Ground-state bootstrap of a Kerr oscillator with one- and three-photon driving

A bosonic mode a has, with no cut-off on the number of quanta,
  H = a†²a² + a†a − 0.5(a† + a) + (a†³ + a³).
Bound its lowest eigenvalue E₀ on both sides.

Bounds, including derived ones, are rounded outwards (lower ones down, upper ones up). Widths and growth factors come from the printed numbers, and keep two significant digits.

Means are taken in a ground state, averaged over complex conjugation, so they are real. The equation of motion is
  [a, H] = 2a†a² + 3a†² + a − 0.5
For y(m, n) = ⟨a†ᵐaⁿ⟩, stationarity is the recursion
  2(m − n) y(m + 1, n + 1) − 3n y(m + 2, n − 1) + 3m y(m − 1, n + 2) + (m − n)(m + n) y(m, n) − 3n(n − 1) y(m + 1, n − 2) + 0.5n y(m, n − 1) − 0.5m y(m − 1, n) + 3m(m − 1) y(m − 2, n + 1) − n(n − 2)(n − 1) y(m, n − 3) + m(m − 2)(m − 1) y(m − 3, n) = 0
Some of its first cases, as ⟨[O, H]⟩ = 0, are
  O = a: 2⟨a†a²⟩ + 3⟨a²⟩ + ⟨a⟩ − 0.5 = 0
  O = a²: 4⟨a†a³⟩ + 6⟨a†a²⟩ + 4⟨a²⟩ + 5⟨a⟩ = 0
  O = a†a²: 2⟨a†²a³⟩ − 3⟨a⁴⟩ + 6⟨a†a³⟩ + 3⟨a†a²⟩ + 6.5⟨a²⟩ − ⟨a†a⟩ = 0
  O = a³: 6⟨a†a⁴⟩ + 9⟨a†²a²⟩ + 9⟨a³⟩ − 1.5⟨a²⟩ + 18⟨a†a⟩ + 6 = 0
No operator lowers the ground energy, so ⟨O†[H, O]⟩ ≥ 0:
  O = a: −2⟨a†²a²⟩ − 3⟨a³⟩ − ⟨a†a⟩ + 0.5⟨a⟩ ≥ 0
  O = a†: 2⟨a†²a²⟩ + 3⟨a³⟩ + 5⟨a†a⟩ − 0.5⟨a⟩ + 1 ≥ 0
  O = a†a: −9⟨a³⟩ + 0.5⟨a⟩ ≥ 0
  O = a²: −4⟨a†³a³⟩ − 6⟨a†a⁴⟩ − 4⟨a†²a²⟩ − 6⟨a³⟩ + ⟨a†a²⟩ ≥ 0
  O = a†²: 4⟨a†³a³⟩ + 6⟨a†a⁴⟩ + 28⟨a†²a²⟩ + 18⟨a³⟩ − ⟨a†a²⟩ + 40⟨a†a⟩ − 2⟨a⟩ + 8 ≥ 0

For a short certificate, H equals −1.85 + v†Gv, where the positive pivots of G's Gaussian elimination show that it is a sum of squares:
  v = (a², a†a, a, a†, 1), G = [0.97302, 0, −0.1005, 1, 0.007; 0, 0.02698, 0.06139, 0.03911, −0.1393; −0.1005, 0.06139, 0.16062, −0.007, −0.3331; 1, 0.03911, −0.007, 1.091, −0.20601; 0.007, −0.1393, −0.3331, −0.20601, 0.759], pivots ≈ 0.97, 0.027, 0.011, 0.0015, 0.017
So E₀ ≥ −1.85.

By themselves, squares O†O with O above degree 2 add nothing, since their leading terms can't cancel. They count in the rows that impose both ⟨O†O⟩ ≥ 0 and ⟨O†[H, O]⟩ ≥ 0. The table has the least and greatest ⟨H⟩ that the constraints allow, for all O up to a degree, from exactly checked semidefinite duals. The width between them is relative to 1.07, the best upper bound's gain over the best coherent state, whose energy is about −0.563.

constraints | free moments | lower | upper | width | seconds
squares only | 8 | −1.798 | none | — | 0.02
both, degree 2 | 8 | −1.798 | −0.380 | 1.3 | 0.03
both, degree 3 | 11 | −1.654 | −0.919 | 0.69 | 0.06
both, degree 4 | 14 | −1.63684 | −1.587 | 0.047 | 0.08
both, degree 5 | 17 | −1.63670273 | −1.63670270 | 2.8×10⁻⁸ | 0.2

A trial state with 70 oscillator states gives E₀ ≤ −1.63670272. With constraints left out at degree 4, each bound's distance from the opposite end of the best interval, [−1.63670273, −1.63670272], grows by the factor in brackets:

restriction | lower | upper
O above degree 2 only annihilates | −1.711 (×540) | −0.825 (×16)
O above degree 2 has at most one creation operator | −1.6424 (×42) | −1.491 (×2.9)
⟨O†[H, O]⟩ ≥ 0 only to degree 3, stationarity kept | −1.63700 (×2.2) | −1.582 (×1.1)
⟨O†O⟩ only to degree 3 | −1.648 (×82) | −1.199 (×8.8)

With ⟨H⟩ at most the trial state's energy, the constraints bound other means, beside uncertified values.

mean of | certified at degree 4 | an optimum with squares only
a†a | [1.2184, 1.2196] | 1.80
a†²a² | [2.4134, 2.4148] | 3.16
a† + a | [1.3645, 1.3656] | 1.65
a†² + a² | [−1.1407, −1.1394] | −1.53

The best coherent state, rounded to a = 0.6 − i, gives E₀ ≤ −0.558. On the Fock states |0⟩, |1⟩, |2⟩, |3⟩, |4⟩,
  H = [0, −0.5, 0, √6, 0; −0.5, 1, −0.5√2, 0, 2√6; 0, −0.5√2, 4, −0.5√3, 0; √6, 0, −0.5√3, 9, −1; 0, 2√6, 0, −1, 16],
and the vector (1, 0.91, 0.08, −0.26, −0.28) gives E₀ ≤ −1.09. The ratio ⟨a†²a²⟩/⟨a†a⟩² is in [1.6225, 1.6267], so the quanta are bunched. The variance of a + a† is in [0.4312, 0.4380], below the vacuum's 1.